Three qubits on a triangle with Heisenberg exchange, and one mode with bond coupling

With Pauli matrices X, Y, Z and an untruncated oscillator a, in units of a's quantum,
H = 0.5(Z₁ + Z₂) + Z₃ + X₁X₂ + Y₁Y₂ + Z₁Z₂ + X₁X₃ + Y₁Y₃ + Z₁Z₃ + X₂X₃ + Y₂Y₃ + Z₂Z₃ + a†a + 0.5(X₁X₂ + Y₁Y₂ + Z₁Z₂ − X₂X₃ − Y₂Y₃ − Z₂Z₃)(a + a†).
Bound the ground energy E from below, by sums of squares and by constraints on the ground state's moments.

Bounds are rounded outwards (lower ones down, upper ones up). Gaps and percentages come from the printed numbers, unless stated otherwise.

H is real and commutes with Z₁Z₂Z₃. A Ritz state with up to 20 quanta gives E ≤ −6.9588522, which is S ≈ 2.96 below the uncoupled level at −4.000. Dropping the square A†A with A = 0.5(X₁X₂ + Y₁Y₂ + Z₁Z₂ − X₂X₃ − Y₂Y₃ − Z₂Z₃) + a leaves −1.5 + 0.5(Z₁ + Z₂) + Z₃ + 1.5(X₁X₂ + Y₁Y₂ + Z₁Z₂ + X₁X₃ + Y₁Y₃ + Z₁Z₃ + X₂X₃ + Y₂Y₃ + Z₂Z₃), so E ≥ −7.0000, a gap of 0.014 S.

Any other squares A†A may be dropped too, if what remains acts on the qubits alone. Letting A combine a, a† and qubit operators of the same symmetry gives −6.9619, closing 93% of that gap. Further terms in A, the best pair first, with the runners-up in brackets:
Z₂a and Z₂a†: −6.9609, 95% closed (in their place, the pair with Z₁Z₃a would reach about −6.9609 and that with X₁Z₂X₃a −6.9610).
X₁X₂a and X₁X₂a†: −6.9605, 96% closed (in their place, the pair with iX₁Y₂a would reach about −6.9605 and that with iY₁X₂a −6.9605).
Y₂Y₃a and Y₂Y₃a†: −6.95909, 99% closed (in their place, the pair with Z₁X₂X₃a would reach about −6.95909 and that with iZ₁X₂Y₃a −6.95918).
iY₂X₃a and iY₂X₃a†: −6.958948, 99.8% closed (in their place, the pair with iZ₁X₂Y₃a would reach about −6.958948 and that with iX₁Y₂Z₃a −6.958961).

Allowing every A that is linear in the oscillator is the same as minimizing ⟨H⟩ over moments of degree 2 with all ⟨A†A⟩ ≥ 0, and gives −6.958948. An eigenstate also has ⟨[H, O]⟩ = 0, which that optimum violates. Of the most violated cases, these four gain most, with shares from unrounded bounds:
[H, Y₁Y₃a] = 0.5(Y₁Y₂ − Y₂Y₃) − 0.5i(X₁Z₂Y₃ + Y₁X₂Z₃ − Y₁Z₂X₃ − Z₁X₂Y₃) − iX₁Y₃a − 2iY₁X₃a − Y₁Y₃a − 2i(X₁Z₂Y₃a − Y₁X₂Z₃a + Y₁Z₂X₃a − Z₁X₂Y₃a) − i(X₁Z₂Y₃a² + X₁Z₂Y₃a†a + Y₁X₂Z₃a² + Y₁X₂Z₃a†a − Y₁Z₂X₃a² − Y₁Z₂X₃a†a − Z₁X₂Y₃a² − Z₁X₂Y₃a†a) has the mean −0.029. Imposed alone, it closes 40% of what is left.
[H, X₁X₃a] = 0.5(X₁X₂ − X₂X₃) + 0.5i(X₁Y₂Z₃ − X₁Z₂Y₃ + Y₁Z₂X₃ − Z₁Y₂X₃) − X₁X₃a + 2iX₁Y₃a + iY₁X₃a − 2i(X₁Y₂Z₃a − X₁Z₂Y₃a − Y₁Z₂X₃a + Z₁Y₂X₃a) + i(X₁Y₂Z₃a² + X₁Y₂Z₃a†a − X₁Z₂Y₃a² − X₁Z₂Y₃a†a + Y₁Z₂X₃a² + Y₁Z₂X₃a†a − Z₁Y₂X₃a² − Z₁Y₂X₃a†a) has the mean −0.029. Imposed alone, it closes 40% of what is left.
[H, X₁Z₂X₃a] = 0.5i(X₁Y₂ − X₁Y₃ + Y₁X₃ − Y₂X₃) + 0.5(X₁X₂Z₃ − Z₁X₂X₃) − 2i(X₁Y₂a − X₁Y₃a − Y₁X₃a + Y₂X₃a) − X₁Z₂X₃a + 2iX₁Z₂Y₃a + iY₁Z₂X₃a + i(X₁Y₂a² + X₁Y₂a†a − X₁Y₃a² − X₁Y₃a†a + Y₁X₃a² + Y₁X₃a†a − Y₂X₃a² − Y₂X₃a†a) has the mean 0.029. Imposed alone, it closes 40% of what is left.
[H, Y₁Z₂Y₃a] = −0.5i(Y₁X₂ + X₁Y₃ − Y₁X₃ − X₂Y₃) + 0.5(Y₁Y₂Z₃ − Z₁Y₂Y₃) + 2i(Y₁X₂a − X₁Y₃a − Y₁X₃a + X₂Y₃a) − iX₁Z₂Y₃a − 2iY₁Z₂X₃a − Y₁Z₂Y₃a − i(Y₁X₂a² + Y₁X₂a†a + X₁Y₃a² + X₁Y₃a†a − Y₁X₃a² − Y₁X₃a†a − X₂Y₃a² − X₂Y₃a†a) has the mean 0.029. Imposed alone, it closes 40% of what is left.
A ground state has ⟨O†[H, O]⟩ ≥ 0 as well, since O cannot lower its energy. One case limits the fourth moment:
O = a²: ⟨X₁X₂a†²a + Y₁Y₂a†²a + Z₁Z₂a†²a − X₂X₃a†²a − Y₂Y₃a†²a − Z₂Z₃a†²a + 2a†²a²⟩ ≤ 0.

In the table O runs over the products whose commutator fits the degree, and ⟨Oᵢ†[H, Oⱼ]⟩ is a positive matrix. A row keeps the bound from a subset of its constraints if that came out higher.
constraints | moments | lower bound | gap/S | time
degree 2: squares | 103 | −6.958948 | 3.2e-5 | 30 ms
and [H, O] | 103 | −6.9588557 | 1.2e-6 | 40 ms
and O†[H, O] | 103 | −6.9588557* | 1.2e-6 | 0.2 s
degree 4: squares alone | 251 | −6.958947 | 3.2e-5 | 0.3 s
and O†[H, O] for O = a² | 251 | −6.958869 | 5.7e-6 | 0.2 s
and [H, O] | 251 | −6.9588538 | 5.4e-7 | 0.3 s
and O†[H, O] | 251 | −6.9588538* | 5.4e-7 | 4 s
*Proved, but the solver was too inaccurate to tell whether these constraints give more.
Squares of degree 4 alone gain nothing beyond numerical accuracy, as their quartic terms cannot cancel. The solver's residuals are bounded with the ground state's ‖aᵏψ‖ ≤ 3ᵏ, which follows from taking those powers for O. Maximizing ⟨H⟩ under the last row's constraints gives E ≤ −6.39 with no trial state.

With ⟨H⟩ held below the Ritz bound, the sixth row encloses these moments of the equal mixture of ground states:
moment | first row's optimum (uncertified) | proved
⟨Z₁⟩ | 0.250 | [0.2516, 0.2517]
⟨Z₂⟩ | −0.326 | [−0.3276, −0.3275]
⟨Z₃⟩ | −0.924 | [−0.9242, −0.9241]
⟨X₁X₂⟩ | −0.917 | [−0.9175, −0.9174]
⟨Y₁Y₂⟩ | −0.917 | [−0.9175, −0.9174]
⟨Z₁Z₂⟩ | −0.924 | [−0.9242, −0.9241]
⟨X₁X₃⟩ | −0.307 | [−0.3081, −0.3080]
⟨Y₁Y₃⟩ | −0.307 | [−0.3081, −0.3080]
⟨Z₁Z₃⟩ | −0.326 | [−0.3276, −0.3275]